Onsager's bound for 120 ions in a round harmonic trap

120 classical point ions move in three dimensions, each of charge q = 1. A pair at distance r has the energy qq′/r, and the trap gives each particle ρ²/2, where ρ is its distance from the centre. A charge 30 of the same sign is fixed at the centre. Enclose the lowest energy E₀.

Bounds are rounded outwards (lower ones down, upper ones up). Gaps come from the printed bounds.

Onsager's idea is to smear each charge over a ball of radius a. By Newton's theorem that can only lower the repulsions, and it adds the self-energy 3q²/(5a). The result is a charged fluid, whose energy is convex in its density, so it can't lie below the fluid's equilibrium.

The fluid. A layer that encloses the charge y balances at ρ³ = y, and adds (3/2)(y²)^(1/3) per unit charge, whose integral is 0.9(y⁵)^(1/3). Here y runs from 30 to 150, so ρ runs from 3.1072 to 5.3133 and the energy is 3550.51.

Smearing also raises a particle's trap energy by (3/10)qa². The two costs are least at a³ = q, when the ball has the fluid's density, and then total 0.9q²/a. So a = 1, and with the unrounded a each particle costs 0.9. Subtracting 108.00 gives E₀ ≥ 3442.51.

The best of 300 numerical descents gives 3442.51 ≤ E₀ ≤ 3445.87. Its particles lie at these ρ:
fluid | crystal | 2a | median distance to the nearest particle
3.11–5.31 | 35 at 3.60–3.72, 85 at 4.07–4.73 | 2.00 | 1.59

Overlapping balls account for 11.6% of the gap (uncertified, from unrounded values): 348 pairs within 2.00, the closest at 1.52. The rest is the smeared crystal's energy above the fluid's. Relative to the correlation energy, 104.6, by which the crystal undercuts the 3550.51 of the fluid, the gap is 3.2%. Other shapes, each at its best size, do no better:
smearing | lower bound | gap
hollow spheres | 3437.12 | 8.4%
Gaussian clouds | 3438.85 | 6.7%

By the virial theorem the trap holds a third of E₀, so in any ground state its energy is between 1147.50 and 1148.63, and the root-mean-square ρ between 4.3732 and 4.3754.